Uncertainty principles compared for a three-term power-law potential in four dimensions

A particle in four dimensions has H = −∇² + V with V = r⁴/2 + r/4 + 2/r (ħ²/2m = 1). E₀ is its lowest energy with angular momentum ℓ = 3. Find which inequalities for the kinetic energy T bound E₀, and how well.

Bounds are rounded outwards (lower ones down, upper ones up). Gaps and percentages come from the rounded numbers as printed.

Writing ψ = r³Yf(r), with Y a spherical harmonic, makes f a radial function in 10 dimensions, with ∇²f = f″ + 9f′/r and weight r⁹.

The radial field r^q has divergence (q + 9)r^(q − 1), so Cauchy–Schwarz gives 4T⟨r^(2q)⟩ ≥ (q + 9)²⟨r^(q − 1)⟩². The power means ⟨r^k⟩^(1/k) grow with k.

Hardy, q = −1. T ≥ 16⟨1/r²⟩, so H ≥ U = r⁴/2 + r/4 + 2/r + 16/r², and
  r²(U − 11) = r⁶/2 + r³/4 − 11r² + 2r + 16 = (r − 8/5)²(r⁴/2 + 8r³/5 + 96r²/25 + 4221r/500 + 773/125) + 554r/3125 + 528/3125 ≥ 0
gives E₀ ≥ 11.

Coulomb, q = 0. With s = 1/⟨1/r⟩, T ≥ 81/(4s²), while ⟨r⁴⟩ ≥ s⁴, ⟨r⟩ ≥ s and ⟨1/r⟩ = 1/s. So ⟨H⟩ ≥ F = s⁴/2 + s/4 + 2/s + 81/(4s²), and
  s²(F − 38/3) = s⁶/2 + s³/4 − 38s²/3 + 2s + 81/4 = (s − 5/3)²(s⁴/2 + 5s³/3 + 25s²/6 + 2367s/250 + 729/100) + 557s³/13500 + 79s²/2700 ≥ 0
gives E₀ ≥ 38/3 > 12.66.

Intermediate, q = 1/2. With s = ⟨r⟩, ⟨1/√r⟩² ≥ 1/s and T ≥ 361/(16s²), while ⟨r⁴⟩ ≥ s⁴, ⟨r⟩ = s and ⟨1/r⟩ ≥ 1/s. So ⟨H⟩ ≥ F = s⁴/2 + s/4 + 2/s + 361/(16s²), and
  s²(F − 67/5) = s⁶/2 + s³/4 − 67s²/5 + 2s + 361/16 = (s − 5/3)²(s⁴/2 + 5s³/3 + 25s²/6 + 1027s/108 + 1913/405) + 2(s − 2809/1296)² + 38807/839808 ≥ 0
gives E₀ ≥ 67/5 = 13.4.

Heisenberg, q = 1. With s = √⟨r²⟩, T ≥ 25/s². But ⟨r⟩ ≤ s points the wrong way for r/4, so the minimum of s⁴/2 + s/4 + 2/s + 25/s², about 14.42, is not shown to be a bound.

Upper bound. The mean energy of any trial state is at least E₀. The state f = e^(−a²r²/2) has ⟨rⁿ⁺²⟩/⟨rⁿ⟩ = (n + 10)/(2a²) and ⟨r⟩ = 315√π/(256a), and kinetic energy 5a². So ⟨H⟩ = 5a² + 15/a⁴ + 315√π/(1024a) + 35√π·a/64, which has a minimum near a = 1.34, and a = 4/3 gives E₀ ≤ 80/9 + 1215/256 + 945√π/4096 + 35√π/48 < 15.34.

So 13.40 ≤ E₀ ≤ 15.34, a gap of 16% of the height above the bottom of the well (12.5). Numerically (uncertified) E₀ ≈ 15.242. On the same scale the lower bounds 11.00, 12.66 and 13.40 miss it by 34%, 21% and 15%, and the upper by 0.78%.